Stability against breakup of charges (−1, −1, −1, +4) of masses (3, 3, 2, 1) in a plane

Four point charges move in a continuous plane, with H = Σ pᵢ²/2mᵢ + Σᵢ<ⱼ qᵢqⱼ/rᵢⱼ and ħ = 1. Particles 1 to 4 have charges −1, −1, −1, +4 and masses 3, 3, 2, 1. E is the bottom of the spectrum, at zero total momentum, with identical particles symmetric in space. Labels such as 14 name groups of particles. Is there a bound state, and by how much?

All bounds are rounded outwards (lower ones down, upper ones up). Percentages come from the printed numbers and, except the first trial function's, are rounded down.

By the HVZ theorem the continuum starts at the lowest breakup into two fragments. A trial energy proves binding only against lower bounds on those. A fragment with no attraction counts as 0, and a pair with attraction −g/r and ν = 1/mᵢ + 1/mⱼ has −2g²/ν. Triples are bounded below by a verified local energy (Barta) or by their pairs. Upper bounds come from Gaussians or from their own breakups. Rounded outwards:
14, 24: g = 4, ν = 4/3, energy −24
34: g = 4, ν = 1.5, energy [−21.334, −21.333]
124: [−45.716, −45.541], at least 89% below its pair 14
134, 234: [−42.499, −42.371], at least 76% below its pair 14

The breakups, up to symmetry, are:
fragments | their charges | energy
124 + 3 | +2, −1 | [−45.716, −45.541]
134 + 2 | +2, −1 | [−42.499, −42.371]
13 + 24 | −2, +3 | −24
12 + 34 | −2, +3 | [−21.334, −21.333]
123 + 4 | −3, +4 | 0
The lowest is 124 + 3. If the lowest breakup has oppositely charged fragments, their 1/r tail binds them. Here every breakup is of that type. So the system is bound whatever a trial function gives.

A first trial function is exp(−Σ aᵢⱼrᵢⱼ²), with a₁₄ = a₂₄ = 10, a₃₄ = 6.4 and the rest zero. Its kinetic energy is Σaν ≈ (2 × 10 × 4/3 + 6.4 × 1.5) ≈ 36.3. Each ⟨1/r⟩ is √(2π/Ω), where Ω is the pair's resistance in a network of conductances aᵢⱼ: Ω₁₂ = 0.2000, Ω₁₃ = Ω₂₃ = 0.2563, Ω₁₄ = Ω₂₄ = 0.1000, Ω₃₄ = 0.1563. The potential energy is 5.605 + 2 × 4.951 − 8 × 7.927 − 4 × 6.340 ≈ −73.3. The total, about −37.0, is 19% short of −45.716.

Sums of such Gaussians, symmetrized and with every aᵢⱼ locally optimized as a random search adds terms, under a growing cap on their widths, give in ball arithmetic the upper bounds U. Margins are relative, and rounded down.
Gaussians | U | margin below −45.716 | below −45.541 (no proof) | seconds
1 | −47.1 | 3.02% | 3.42% | 0.01
3 | −55.1 | 20.5% | 20.9% | 0.06
8 | −57.3 | 25.3% | 25.8% | 0.2
20 | −57.963 | 26.7% | 27.2% | 0.7
60 | −58.054 | 26.9% | 27.4% | 1.9
200 | −58.060 | 27.0% | 27.4% | 8.4

U first passes −45.716 with one Gaussian. The system is bound, by at least 12.3. A separate splitting of H into triples gives E ≥ −60.60, so the binding energy is at most 15.1.

In the last trial state (⟨1/r⟩ is rounded so as to raise the energy, and ⟨r⟩ is uncertified):
pairs | qᵢqⱼ | ⟨1/r⟩ | ⟨r⟩ | ⟨r⟩ of the pair alone
12 | +1 | 8.2401 | 0.197 | –
13, 23 | +1 | 7.2871 | 0.225 | –
14, 24 | −4 | 12.187 | 0.161 | 0.167
34 | −4 | 10.358 | 0.191 | 0.188